Is there a gap in a chain of 4 species with biased exchange?

Each site of an infinite chain has the states |0⟩, |1⟩, |2⟩, |3⟩, and H = Σhᵢ, where hᵢ acts on 2 consecutive sites as P₁ + P₂ + P₃ + P₄ + P₅, with orthogonal projectors on
P₁: |01⟩ − 2|10⟩
P₂: 2|02⟩ − 3|20⟩
P₃: |03⟩ − 2|30⟩
P₄: |12⟩ − 4|21⟩
P₅: |13⟩ − 2|31⟩
Bound Δ, the infimum of the positive spectrum over all finite defects and domain walls between zero-energy states.

All bounds are rounded outwards (lower ones down, upper ones up). The factor after “at least” comes from the printed bounds, and is rounded down.

The moves conserve the counts N(1), N(2) and N(3). Up to period 3, the repeating patterns on which no term acts are 0, 1, 2, 3, 23, 223 and 233.

Upper bounds. H maps a finite defect in such patterns only to other shapes and positions of it, and any positive level among these is at least Δ (z is the Bloch phase per step, tried at ±1). A search of hundreds of defects for low levels gave these examples:
- …111 2 111… only hops, in steps of 1. On it 17H = 17 − 4z − 4z⁻¹. At z = 1 this is 9/17.
- …000 1 000… only hops, in steps of 1. On it 5H = 5 − 2z − 2z⁻¹. At z = 1 this is 1/5.
- …000 2 000… only hops, in steps of 1. On it 13H = 13 − 6z − 6z⁻¹. At z = 1 this is 1/13.

On 3 sites, h₁+h₂ splits the strings on which it acts into connected classes. Those with the lowest nonzero levels are:
001 010 100 (and 5 more with this spectrum): [[1,−2,0], [−2,5,−2], [0,−2,4]]/5, eigenvalues 0, 3/5, 7/5
002 020 200 (and 1 more with this spectrum): [[4,−6,0], [−6,13,−6], [0,−6,9]]/13, eigenvalues 0, 7/13, 19/13
012 021 102 120 201 210: [[286,−260,−442,0,0,0], [−260,1380,0,0,−510,0], [−442,0,1224,−510,0,0], [0,0,−510,830,0,−260], [0,−510,0,0,986,−442], [0,0,0,−260,−442,1924]]/1105, characteristic polynomial x(x − 2)(221x² − 442x + 168)², eigenvalues 0, 0.510 (×2), 1.49 (×2), 2
013 031 103 130 301 310: [[2,−2,−2,0,0,0], [−2,5,0,0,−2,0], [−2,0,5,−2,0,0], [0,0,−2,5,0,−2], [0,−2,0,0,5,−2], [0,0,0,−2,−2,8]]/5, eigenvalues 0, 3/5 (×2), 7/5 (×2), 2
023 203 230: [[20,−30,0], [−30,58,−26], [0,−26,52]]/65, characteristic polynomial x(65x² − 130x + 56), eigenvalues 0, (65 − 3√65)/65, (65 + 3√65)/65
032 302 320: [[13,−26,0], [−26,72,−30], [0,−30,45]]/65, characteristic polynomial x(65x² − 130x + 49), eigenvalues 0, (65 − 4√65)/65, (65 + 4√65)/65
123 213 231: [[5,−20,0], [−20,97,−34], [0,−34,68]]/85, characteristic polynomial x(85x² − 170x + 69), eigenvalues 0, (85 − 4√85)/85, (85 + 4√85)/85

Lower bounds. Let εₘ be the least nonzero level of m consecutive terms with open ends. Terms more than 1 apart commute, so their products are ≥ 0, and ‖h‖ ≤ 1. Squaring the block and adding its translates, as Knabe did, then gives Δ ≥ (mεₘ − 1)/(m − 1). Gosset and Mozgunov's weights j(m + 1 − j) on the terms give (35/32)(ε₅ − 1/7) at m = 5. A semidefinite program also finds a γ for which H² − γH splits into positive m-term pieces and positive distant products, so Δ ≥ γ.
m | largest matrix | εₘ ≥ | in the class of | Knabe | Gosset–Mozgunov | unknowns in the program | γ | seconds
2 | 6 | 0.5038 | 032 | 0.0076 | 0.0076 | 5 | 0.0769230 | 0.06
3 | 12 | 0.3223 | 0322 | none | 0.0309 | – | not run | 0.04
4 | 30 | 0.2352 | 00012 | none | 0.0419 | – | not run | 0.1
5 | 90 | 0.1874 | 000012 | none | 0.0487 | – | not run | 0.4

A short certificate, checked exactly, is M = {h₁,h₂} + ΣᵢΣ_P aᵢ(P) Pᵢ ≥ 0, where h = ΣP:
projector | a₁, a₂ | 1 − Σa
P₁ | 2/3, 10/39 | 1/13
P₂ | 6/13, 6/13 | 1/13
P₃ | 3/5, 21/65 | 1/13
P₄, P₅ | 1/3, 23/39 | 1/13
The anticommutators have total weight 1 at distance 1, as in H², and farther terms commute and have products ≥ 0. So the translates of M add up to at most H² − (1/13)H, and Δ ≥ 1/13. On the tightest classes of connected states on which a term acts, M is
001 010 100 (and 1 more with this spectrum): [[50,−178,156], [−178,642,−572], [156,−572,520]]/975, characteristic polynomial x(24375x² − 30300x + 224), eigenvalues 0, 0.00744, 1.24
002 020 200 (and 1 more with this spectrum): [[24,−60,36], [−60,150,−90], [36,−90,54]]/169, eigenvalues 0 (×2), 228/169
003 030 300 (and 1 more with this spectrum): [[21,−68,52], [−68,227,−182], [52,−182,156]]/325, characteristic polynomial x(8125x² − 10100x + 231), eigenvalues 0, 0.0233, 1.22
012 021 102 120 201 210: eigenvalues 0, 0.00134, 0.0265, 1.46, 1.55, …
023 203 230: [[600,−1290,780], [−1290,2793,−1716], [780,−1716,1092]]/4225, characteristic polynomial x(54925x² − 58305x + 504), eigenvalues 0, 0.00872, 1.05
032 302 320: [[507,−1534,780], [−1534,4708,−2460], [780,−2460,1350]]/4225, characteristic polynomial x(4225x² − 6565x + 98), eigenvalues 0, 0.0151, 1.54
113 131 311 (and 1 more with this spectrum): [[115,−308,156], [−308,837,−442], [156,−442,260]]/975, characteristic polynomial x(24375x² − 30300x + 749), eigenvalues 0, 0.0252, 1.22
123 213 231: [[65,−416,312], [−416,2679,−2030], [312,−2030,1564]]/3315, eigenvalues 0, 0.00523, 1.29

The certificate meets the last defect's level, so Δ = 1/13 exactly. The level ε₅ exceeds Δ by a factor of at least 2.4.